Adding strictly correlated electrons to 5 sites of a square lattice

A finite lattice model has any number of electrons, at most one per site. The sites are A (0,0), B (1,0), C (0,1), D (1,1), E (2,1):

  A B
  C D E

The gate-screened pair energy 100(1/r − 1/√(r² + 4)) is rounded to w = 55, 30, 15, 11 at squared distances r² = 1, 2, 4, 5. For 0 ≤ x ≤ 0.6 the mean occupations are ρ = A x, B 0.9, C 0.4 + x, D 0.2 + x, E 0.9. A plan is a mixture of configurations (lists of occupied sites) with these means, and V(x) is the least mean repulsion of any plan.

The pair energies are
   B  C  D  E
A 55 55 30 11
B    30 55 30
C       55 15
D          55

Lower bounds. For a potential u on the sites, let c be the least of repulsion minus summed u over the 32 configurations. Averaging over a plan gives V(x) ≥ c + Σ u_i ρ_i(x), a line of slope u_A + u_C + u_D. Each u below is optimal at the stated x, and a configuration that attains c is in brackets.
1. At x = 0, u = (41, 85, 45, 110, 85) has c = 96 − 236 = −140 (ADE) and Σuρ = 193 + 196x, so V ≥ 53 + 196x.
2. At x = 0.6, u = (151, 170, 155, 195, 111) has c = 391 − 782 = −391 (ABCDE) and Σuρ = 353.9 + 501x, so V ≥ −37.1 + 501x.
3. Lines 1 and 2 cross at x ≈ 0.30, where u = (96, 140, 100, 165, 100) has c = 236 − 501 = −265 (ABDE) and Σuρ = 289 + 361x, so V ≥ 24 + 361x.
4. Lines 1 and 3 cross at x ≈ 0.18, where u = (85, 129, 64, 129, 85) has c = 140 − 343 = −203 (ABD) and Σuρ = 244 + 278x, so V ≥ 41 + 278x.
5. Lines 2 and 3 cross at x ≈ 0.44, where u = (121, 140, 125, 165, 100) has c = 196 − 486 = −290 (ABCE) and Σuρ = 299 + 411x, so V ≥ 9 + 411x.
6. Lines 1 and 4 cross at x ≈ 0.15, where u = (66, 110, 45, 110, 85) has c = 96 − 261 = −165 (ABE) and Σuρ = 215.5 + 221x, so V ≥ 50.5 + 221x.
7. Lines 3 and 4 cross at x ≈ 0.20, where u = (96, 140, 96, 161, 96) has c = 236 − 493 = −257 (ABDE) and Σuρ = 283 + 353x, so V ≥ 26 + 353x.
8. Lines 2 and 5 cross at x ≈ 0.51, where u = (140, 159, 144, 184, 100) has c = 280 − 627 = −347 (ABCD) and Σuρ = 327.5 + 468x, so V ≥ −19.5 + 468x.

Upper bounds. At both ends, and wherever the highest line changes, a plan attains it:
x = 0: 0.4 BCE + 0.4 BE + 0.1 BD + 0.1 DE costs 0.4·75 + 0.4·30 + 0.1·55 + 0.1·55 = 53.
Lines 1 and 6, x = 2.5/25 = 0.1: 0.5 BCE + 0.2 BE + 0.1 ADE + 0.1 BD + 0.1 BDE costs 0.5·75 + 0.2·30 + 0.1·96 + 0.1·55 + 0.1·140 = 72.6.
Lines 6 and 4, x = 9.5/57 = 1/6: 17/30 BCE + 1/6 BDE + 0.1 ADE + 0.1 BD + 1/15 ABE costs (17/30)·75 + (1/6)·140 + 0.1·96 + 0.1·55 + (1/15)·96 = 262/3.
Lines 4 and 7, x = 15/75 = 0.2: 0.6 BCE + 0.2 BDE + 0.1 ABD + 0.1 ADE costs 0.6·75 + 0.2·140 + 0.1·140 + 0.1·96 = 96.6.
Lines 7 and 3, x = 2/8 = 0.25: 0.55 BCE + 0.15 ABDE + 0.1 ADE + 0.1 BCD + 0.1 BDE costs 0.55·75 + 0.15·236 + 0.1·96 + 0.1·140 + 0.1·140 = 114.25.
Lines 3 and 5, x = 15/50 = 0.3: 0.5 BCE + 0.2 ABDE + 0.1 ADE + 0.1 BCD + 0.1 BCDE costs 0.5·75 + 0.2·236 + 0.1·96 + 0.1·140 + 0.1·240 = 132.3.
Lines 5 and 8, x = 28.5/57 = 0.5: 0.4 BCDE + 0.3 ABCE + 0.1 ABDE + 0.1 ACDE + 0.1 BCD costs 0.4·240 + 0.3·196 + 0.1·236 + 0.1·221 + 0.1·140 = 214.5.
Lines 8 and 2, x = 17.6/33 = 8/15: 7/15 BCDE + 4/15 ABCE + 0.1 ABCD + 0.1 ACDE + 1/15 ABDE costs (7/15)·240 + (4/15)·196 + 0.1·280 + 0.1·221 + (1/15)·236 = 230.1.
x = 0.6: 0.4 BCDE + 0.2 ABCDE + 0.2 ABCE + 0.1 ABCD + 0.1 ACDE costs 0.4·240 + 0.2·391 + 0.2·196 + 0.1·280 + 0.1·221 = 263.5.
Mixing neighbouring plans attains it in between, so V is exact throughout. Its greatest sag below its end-to-end chord is 26.57, and relative to that the largest gap was 74% with 2 lines, 26% with 3 or 4, 4.4% with 5 and 2.6% with 6 or 7.

At a kink two potentials are optimal, so their difference stops a combination of counts n from fluctuating:
x | slope | in every optimal plan
0.1 | 196 → 221 | n(AB) = 1
1/6 | 221 → 278 | n(ABCD) = 2
0.2 | 278 → 353 | 32n(CD) + 11n(ABE) = 54
0.25 | 353 → 361 | n(CDE) = 2
0.3 | 361 → 411 | n(AC) = 1
0.5 | 411 → 468 | n(ABCD) = 3
8/15 | 468 → 501 | n(ABCDE) = 4
For any bias b between 278 and 353, V(x) − bx is least at x = 0.2. Of the slope's overall rise of 305, the kinks where the total number is sharp carry 75 at x = 0.2 (three electrons) and 33 at x = 8/15 (four electrons).